Closed-form bounds for Clar's goblet in the Hubbard model

The molecule is C₃₈H₁₈, with the SMILES [CH]1C=Cc2cc3cccc4cc5c6cc7cccc8c7c7c9c(cccc9cc(c9cc1c2c(c34)c95)c67)[CH]8. Its 38 carbons, numbered in that order, have one π orbital each, and the 48 bonds are 1–2–…–35, 1–32, 4–33, 6–35, 10–35, 12–36, 13–37, 15–20, 19–38, 21–37, 22–27, 23–38, 29–37, 30–36 and 34–36. The Hamiltonian is H = −t Σ hᵢⱼ + U Σ nᵢ↑nᵢ↓, where hᵢⱼ = Σσ (c†ᵢσ cⱼσ + h.c.) hops along a bond. Here t = 1 and U = 4, so energies are in units of t.

We bracket E₀, the lowest energy of this finite lattice model with 38 π electrons, from the bond graph and its spectrum. Working figures are rounded, while bounds come from interval arithmetic.

Bounds are rounded outwards (lower ones down, upper ones up), and working figures to the nearest. Gaps and percentages come from the printed bounds.

The graph is bipartite, with the 19 atoms 1, 3, 5, 7, 9, 11, 13, 15, 17, 19, 21, 23, 25, 27, 29, 31, 33, 35 and 36 on one sublattice and 19 on the other, so by Lieb's theorem the ground state has spin 0. Its adjacency matrix A has two zero eigenvalues, and the others are ±x, with x = 2.71285, 2.55309, 2.20052, 2.18291, 2.12269, 1.78371, 1.66735, 1.53603, 1.53506, 1.36980, 1.34168, 1 (four times), 0.89371, 0.84105 and 0.38589. Dropping the repulsion gives E₀ ≥ −2Σx ≥ −54.253.

At half filling the repulsion equals 2Σ(nᵢ − 1)². Shared equally among each atom's bonds, it leaves 48 dimers, whose lowest states are singlets at w/2 − √(w²/4 + 4), with w the mean of 4/degree over the two ends.

degrees | bonds | w | energy ≥
2 and 2 | 8 | 2 | −1.2361
2 and 3 | 20 | 5/3 | −1.3334
3 and 3 | 20 | 4/3 | −1.4416

These add up to −65.3888, worse than dropping the repulsion. Give each atom all of its repulsion and half of each hop. Its d neighbours act as one orbital with hopping √d/2, so that star's lowest energy is 1 − √(1 + d). With 18 of degree 2 and 20 of degree 3, E₀ ≥ −18×0.7321 − 20×1.0000 = −33.1778.

Langer and Mattis's bound splits H − 38 by spin, into two copies of Tσ + Σsᵢ(nᵢσ − ½), where Tσ is one spin's hopping and sᵢ = 2nᵢ,−σ − 1 = ±1 is conserved. With s the diagonal matrix of those signs, each is at least −½tr√(A² + 1 − (As + sA)). Changing sign on one sublattice reverses only the last term, so by concavity it can be dropped:
E₀ ≥ 38 − tr√(A² + 1) ≈ 38 − 2(2.8913 + 2.7419 + 2.4171 + 2.4011 + 2.3464 + 2.0449 + 1.9442 + 1.8329 + 1.8321 + 1.6960 + 1.6734 + 4×1.4142 + 1.3412 + 1.3067 + 1.0719) − 2×1 = −30.3958, and the certified bound is E₀ ≥ −30.396.

For upper bounds, let the two spins fill the negative levels of −A with opposite staggered potentials ±Δ. At Δ = 1.4, with ω = √(x² + Δ²), each eigenvalue ±x contributes −x²/ω to the hopping energy and Δ/ω to the total staggered moment.

x | eigenvalues | ω | x²/ω | Δ/ω
2.71285 | 2 | 3.05279 | 2.41076 | 0.45860
2.55309 | 2 | 2.91175 | 2.23861 | 0.48081
2.20052 | 2 | 2.60812 | 1.85662 | 0.53679
2.18291 | 2 | 2.59328 | 1.83748 | 0.53986
2.12269 | 2 | 2.54280 | 1.77199 | 0.55057
1.78371 | 2 | 2.26751 | 1.40313 | 0.61742
1.66735 | 2 | 2.17717 | 1.27691 | 0.64304
1.53603 | 2 | 2.07831 | 1.13524 | 0.67362
1.53506 | 2 | 2.07760 | 1.13420 | 0.67385
1.36980 | 2 | 1.95866 | 0.95798 | 0.71477
1.34168 | 2 | 1.93910 | 0.92832 | 0.72198
1.00000 | 8 | 1.72047 | 0.58124 | 0.81373
0.89371 | 2 | 1.66094 | 0.48088 | 0.84290
0.84105 | 2 | 1.63321 | 0.43311 | 0.85721
0.38589 | 2 | 1.45221 | 0.10254 | 0.96405
0.00000 | 2 | 1.40000 | 0.00000 | 1.00000

The hopping energy is −40.58546, and the moment per atom is m = 0.712126. Each atom's double occupancy is (1 − mᵢ²)/4, and uneven moments only lower the total, so this spin-density wave's repulsion is at most 38(1 − m²) ≈ 18.72931, and E₀ ≤ −21.856. A self-consistent unrestricted determinant reaches −21.927, with |n↑ − n↓| = 0.78 (5, 38), 0.77 (1, 3, 7, 9, 11, 14, 16, 18, 24, 26, 28, 31), 0.76 (2, 8, 17, 25), 0.68 (12, 13, 29, 30) and 0.67 (4, 6, 10, 15, 19, 20, 21, 22, 23, 27, 32, 33, 34, 35, 36, 37) on the atoms in brackets.

A product of singlets puts the six-electron ground state on the hexagons {1, 2, 3, 4, 32, 33}, {6, 7, 8, 9, 10, 35}, {13, 14, 15, 20, 21, 37} and {22, 23, 24, 25, 26, 27} (at most −3.6687 each) and the two-electron one on 11–12, 16–17, 18–19, 28–29, 30–31 and 34–36 (2 − √8 = −0.8284 each), and leaves one electron on each of atoms 5 and 38. The other 18 bonds average to zero, so E₀ ≤ −19.645.

With the unrestricted determinant, −30.396 ≤ E₀ ≤ −21.927, a gap of 39% of that state's binding energy from separate atoms. Redoing the closed-form constructions at other U gives:

U | E₀ ≥ | ≤ spin-density wave | ≤ product of singlets | gap to the best of these
0.5 | −49.986 | −49.515 | −39.694 | 0.95%
1 | −46.167 | −44.795 | −35.773 | 3.1%
2 | −39.713 | −35.482 | −29.054 | 12%
8 | −19.930 | −11.693 | −11.025 | 70%
16 | −11.312 | −5.960 | −5.718 | 90%